Bounds on the magnetization curve of the spin-1 Heisenberg antiferromagnet on the Shastry–Sutherland lattice with centred squares, J = (1, 1, 1/3)

Spins 1 sit on the infinite Shastry–Sutherland lattice with centred squares. Its 2D cell has six sites (A1 to A4, B1, B2), and A2(0,−1) is A2 shifted by (0,−1) cells. Each cell's 18 bonds form three symmetry classes:
class 1, J₁ = 1: A1–A2, A1–A2(0,−1), A1–A3, A1–A3(−1,0), A2–A4, A2–A4(−1,0), A3–A4, A3–A4(0,−1) (making a connected net)
class 2, J₂ = 1: A1–A4(−1,0), A2–A3(0,1) (making dimers)
class 3, J₃ = 1/3: A1–B1, A1–B2, A2–B1(0,1), A2–B2, A3–B1(1,0), A3–B2, A4–B1(1,1), A4–B2 (spokes, making a connected net)
H = Σ J Sᵢ·Sⱼ − h Σ Sᶻᵢ counts each bond once, with ħ = 1. Bound the ground-state energy per site e at every h ≥ 0, and the field h* at which all spins become polarized.

Decimal bounds and ranges are rounded outwards (lower ends down, upper ends up), the cone's coefficient of sin²θ up and its highest h down. Gaps and the trial energy's size come from the rounded bounds.

Let c₁, c₂, c₃ be the mean of ⟨S·S⟩ over each class, and m that of ⟨Sᶻ⟩, which by site letter is m = (2/3)m(A) + (1/3)m(B). Then e = (4/3)c₁ + (1/3)c₂ + (4/9)c₃ − hm. A piece with total spin T has Tᶻ ≤ T, so any rising line under its levels, plotted against T, is an operator inequality in Tᶻ. Averaged over the piece's symmetry copies, it holds for these means in any state. S₁, S₂, … are a piece's spins as listed, and a sum of spins shares its letter with its quantum number.

The bond A1–A2 has levels −2, −1, 1 at T = 0, 1, 2, so c₁ ≥ max[−2, 2m(A) − 2, 4m(A) − 3].
The bond A1–A4(−1,0) likewise gives c₂ ≥ max[−2, 2m(A) − 2, 4m(A) − 3].
The bond A1–B1 likewise gives c₃ ≥ max[−2, m(A) + m(B) − 2, 2m(A) + 2m(B) − 3].
(a) On the triangle {A1, A2, A4(−1,0)}, T = S₁+S₂+S₃ gives S₁·S₂ + S₁·S₃ + S₂·S₃ = (1/2)T(T+1) − 3. Its lowest level for each T is −3, −2, 0, 3 at T = 0, 1, 2, 3, and Tᶻ averages to 3m(A). So
  2c₁ + c₂ ≥ max[−3, 3m(A) − 3, 6m(A) − 4, 9m(A) − 6].
(b) The triangle {A1, A2, B2} has the levels of (a), and Tᶻ averages to 2m(A) + m(B). So
  c₁ + 2c₃ ≥ max[−3, 2m(A) + m(B) − 3, 4m(A) + 2m(B) − 4, 6m(A) + 3m(B) − 6].
(c) On the braced square {A2, A3(−1,0), A1, A4(−1,0)}, K = S₁+S₂, L = S₃+S₄ and T = K+L give 2K·L + 3S₃·S₄ = T(T+1) + (1/2)L(L+1) − K(K+1) − 6. Its lowest level for each T is −9, −9, −6, 1, 11 at T = 0, 1, 2, 3, 4, and Tᶻ averages to 4m(A). So
  8c₁ + 3c₂ ≥ max[−9, 12m(A) − 12, 28m(A) − 20, 40m(A) − 29].

Minimizing e under these, with c₁ ≤ 1, c₂ ≤ 1, c₃ ≤ 1, |m(A)| ≤ 1 and |m(B)| ≤ 1, gives a broken line:
h | optimal c₁, c₂, c₃ | optimal m(A), m(B) | e ≥
0 to 2/3 | −3/2, 1, −3/4 | 1/4, −1/2 | −2
2/3 to 4/3 | −3/2, 1, −1/4 | 1/4, 1/2 | −16/9 − (1/3)h
4/3 to 4 | −3/2, 1, 1/4 | 1/4, 1 | −14/9 − (1/2)h
4 to 17/3 | −6/5, 4/5, 2/5 | 2/5, 1 | −52/45 − (3/5)h
17/3 to 23/3 | −1, 1, 1/2 | 1/2, 1 | −7/9 − (2/3)h
23/3 to 55/6 | −1/3, 2/3, 2/3 | 2/3, 1 | 2/27 − (7/9)h
above 55/6 | 1, 1, 1 | 1, 1 | 19/9 − h
As e is concave in h, and its slope is at least −1, only the corners need proof, each by a positive combination of the inequalities. For example:
  h = 0: e = (1/12)(−c₂) + (2/9)(c₁ + 2c₃) + (5/36)(8c₁ + 3c₂) ≥ −1/12 − 2/3 − 5/4 = −2
  h = 4: e = (8/9)(−m(B)) + (2/9)(c₁ − 2m(A)) + (2/9)(c₁ + 2c₃ − 4m(A) − 2m(B)) + (1/9)(8c₁ + 3c₂ − 12m(A)) ≥ −8/9 − 4/9 − 8/9 − 4/3 = −32/9
  h = 55/6: e = (43/18)(−m(B)) + (4/9)(c₁ − 4m(A)) + (1/3)(2c₁ + c₂ − 9m(A)) + (2/9)(c₁ + 2c₃ − 6m(A) − 3m(B)) ≥ −43/18 − 4/3 − 2 − 4/3 = −127/18

Trial states give upper bounds. In the cone state the spins have azimuth 0° at A1, 150° at A2, 150° at A3, 300° at A4, 180° at B1, 330° at B2, advancing by 0° and 300° per cell along the axes, and one polar angle θ. So e ≤ −1.0178 sin²θ + (19/9) cos²θ − h cos θ, which is least at cos θ ≈ 0.1598 h, up to 1.
State 1 has A1 and A4 down and the rest up: c₁ = −1, c₂ = 1, c₃ = 0 and m = 1/3, so e ≤ −1 − (1/3)h.
State 2 has A1 down and the rest up: c₁ = 0, c₂ = 0, c₃ = 1/2 and m = 2/3, so e ≤ 2/9 − (2/3)h.
State 3 has all spins up: c₁ = 1, c₂ = 1, c₃ = 1 and m = 1, so e ≤ 19/9 − h.

The pieces are added one at a time below. Gaps are relative to 1.017, the size of the trial energy at h = 0. The last column is what the inequalities allow once e is at most the trial energy, before that is rounded.
h | e ≥ from bonds | with (a) | with (b) | with (c) | e ≤ | gap | m over its saturated value
0 | −4.223 | −3.223 | −2.556 | −2.000 | −1.017 (cone) | 97% | ≤ 0.63
2 | −4.445 | −3.445 | −3.000 | −2.556 | −1.666 (state 1) | 88% | ≤ 0.75
4 | −5.112 | −4.112 | −3.667 | −3.556 | −2.444 (state 2) | 109% | 0.13 to 0.90
6 | −5.778 | −5.038 | −4.778 | −4.778 | −3.894 (cone) | 87% | 0.35 to 1.00
8 | −7.000 | −6.334 | −6.149 | −6.149 | −5.888 (state 3) | 26% | 0.58 to 1.00

Above h = 55/6 the lower bound equals the polarized state's energy, so h* ≤ 55/6. The cone is lower than that state up to h = 6.257. Small tilts εu, with u = 1, −1, −1, 1, 0, 0 on A1, A2, A3, A4, B1, B2, do better. As Σ(uᵢ − uⱼ)² is 32, 0 and 8 by class, they change a cell's energy by ε²/2 times hΣSᵢuᵢ² − ΣJSᵢSⱼ(uᵢ − uⱼ)² = 4h − 104/3, which is negative for h < 26/3. So 8.666 ≤ h* ≤ 9.167.